The transverse-field Ising model on a Möbius ladder with 7 rungs, at Γ = 1

With Pauli matrices on 14 sites, H = C − Γ Σ Xᵢ and C = Σ J ZᵢZⱼ over 21 bonds:
J = 1 on 1–2, 1–14, 2–3, 3–4, 4–5, 5–6, 6–7, 7–8, 8–9, 9–10, 10–11, 11–12, 12–13, 13–14
J = −1 on 1–8, 2–9, 3–10, 4–11, 5–12, 6–13, 7–14
Bound the lowest energy E₀.

Bounds are rounded outwards (lower ones down, upper ones up), and the values g(b) are rounded down before they are summed. Errors come from the printed bounds.

C is least, −17, in 14 configurations, such as {1,3,5,8,10,12} down, which frustrates 6–7, 13–14. So −17 − 14×1 = −31 ≤ E₀ ≤ −17. Give each site half of its bonds' energy, of size at most ½Σ|J|. Xᵢ anticommutes with that, so E₀ ≥ −14×√(1² + 1.5²) ≥ −25.239. That ignores frustration. Sharing out only 0.9C, and bounding the rest by C's minimum, E₀ ≥ −0.1×17 − 14×√(1² + 1.35²) ≥ −25.221.

No off-diagonal element is positive, so E₀ ≥ min Hψ/ψ over configurations, for any ψ > 0 (Barta). Take ψ = r^(C/2) with r = 0.67. If flipping site i raises C by 2bᵢ, then Hψ/ψ = Σ g(bᵢ) with g(b) = −b/2 − 0.67ᵇ, which is at least −1.801 at b = 3, −1.17 at 1, −0.993 at −1, −1.825 at −3. The worst configuration at each value of C:
C | configurations | down spins of the worst | Hψ/ψ
−17 | 14 | {1,3,5,8,10,12} | 10g(3) + 4g(1) ≥ −22.69
−15 | 28 | {1,3,5,6,8,10,12} | 10g(3) + 2g(1) + 2g(−1) ≥ −22.336
−13 | 28 | {1,3,5,7,10,12} | 8g(3) + 4g(1) + 2g(−1) ≥ −21.074
−11 | 168 | {1,3,5,8,10} | 7g(3) + 5g(1) + g(−1) + g(−3) ≥ −21.275
−9 | 462 | {1,3,5,6,8,10} | 8g(3) + 2g(1) + 2g(−1) + 2g(−3) ≥ −22.384
−7 | 786 | {1,2,4,6,7,9,11} | 6g(3) + 3g(1) + 4g(−1) + g(−3) ≥ −20.113
−5 | 1456 | {1,3,4,5,8,10} | 5g(3) + 4g(1) + 3g(−1) + 2g(−3) ≥ −20.314
−3 | 2380 | {1,3,4,5,6,8,10} | 6g(3) + 2g(1) + 2g(−1) + 4g(−3) ≥ −22.432
−1 | 2870 | {1,3,5,6,7,10} | 4g(3) + 3g(1) + 4g(−1) + 3g(−3) ≥ −20.161
1 | 2870 | {1,3,4,5,8} | 3g(3) + 4g(1) + 3g(−1) + 4g(−3) ≥ −20.362
3 | 2380 | {1,3,4,5,6,8} | 4g(3) + 2g(1) + 2g(−1) + 6g(−3) ≥ −22.48
5 | 1456 | {1,2,4,5,6,7,9} | 2g(3) + 3g(1) + 4g(−1) + 5g(−3) ≥ −20.209
7 | 786 | {1…5,8} | g(3) + 4g(1) + 3g(−1) + 6g(−3) ≥ −20.41
9 | 462 | {1…6,8} | 2g(3) + 2g(1) + 2g(−1) + 8g(−3) ≥ −22.528
11 | 168 | {1…5,7} | g(3) + g(1) + 5g(−1) + 7g(−3) ≥ −20.711
13 | 28 | {1…5} | 2g(1) + 4g(−1) + 8g(−3) ≥ −20.912
15 | 28 | {1…6} | 2g(1) + 2g(−1) + 10g(−3) ≥ −22.576
17 | 14 | {1…7} | 4g(−1) + 10g(−3) ≥ −22.222
So Barta's bound is E₀ ≥ −22.69.

The eigenvector certifies −21.22546 ≤ E₀ ≤ −21.22545. It has mean X ≈ 0.53, and weight ≈ 0.38 on the 14 minima of C. Optimized Barta and Rayleigh bounds, with sizes counted after symmetry, and errors from that upper end relative to the 4.22545 that it gains below −17:
  log ψ ∝ C (1 parameter): −22.676 (34%) and −20.915 (7.3%)
  a weight per bond (2 parameters): −22.500 (30%) and −20.918 (7.3%)
  + ZᵢZⱼ at distance 2 (4 parameters): −21.495 (6.4%) and −21.166 (1.4%)
  + all ZᵢZⱼ (7 parameters): −21.418 (4.6%) and −21.179 (1.1%)
  + any function of each bᵢ (8 parameters): −21.374 (3.5%) and −21.202 (0.55%)
Minimizing ⟨H⟩ subject only to ⟨O†O⟩ ≥ 0 needs no enumeration. It gives −22.662 (34%; 22 moments) with O spanned by 1 and single Paulis, −22.662 (34%; 42 moments) with bond ZZ too and −22.223 (24%; 244 moments, 0.7 s) with all bond strings.

The two simple lower bounds at other fields, each retuned, with wC shared out among the sites and the rest bounded by C's minimum:
Γ | w | anticommutation ≥ | r | Barta ≥ | E₀ ≤
0.25 | 0.25 | −19.06 | 0.431 | −17.64 | −17.33
3 | 1 | −46.96 | 0.8516 | −45.75 | −43.88
10 | 1 | −141.57 | 0.9514 | −141.18 | −140.52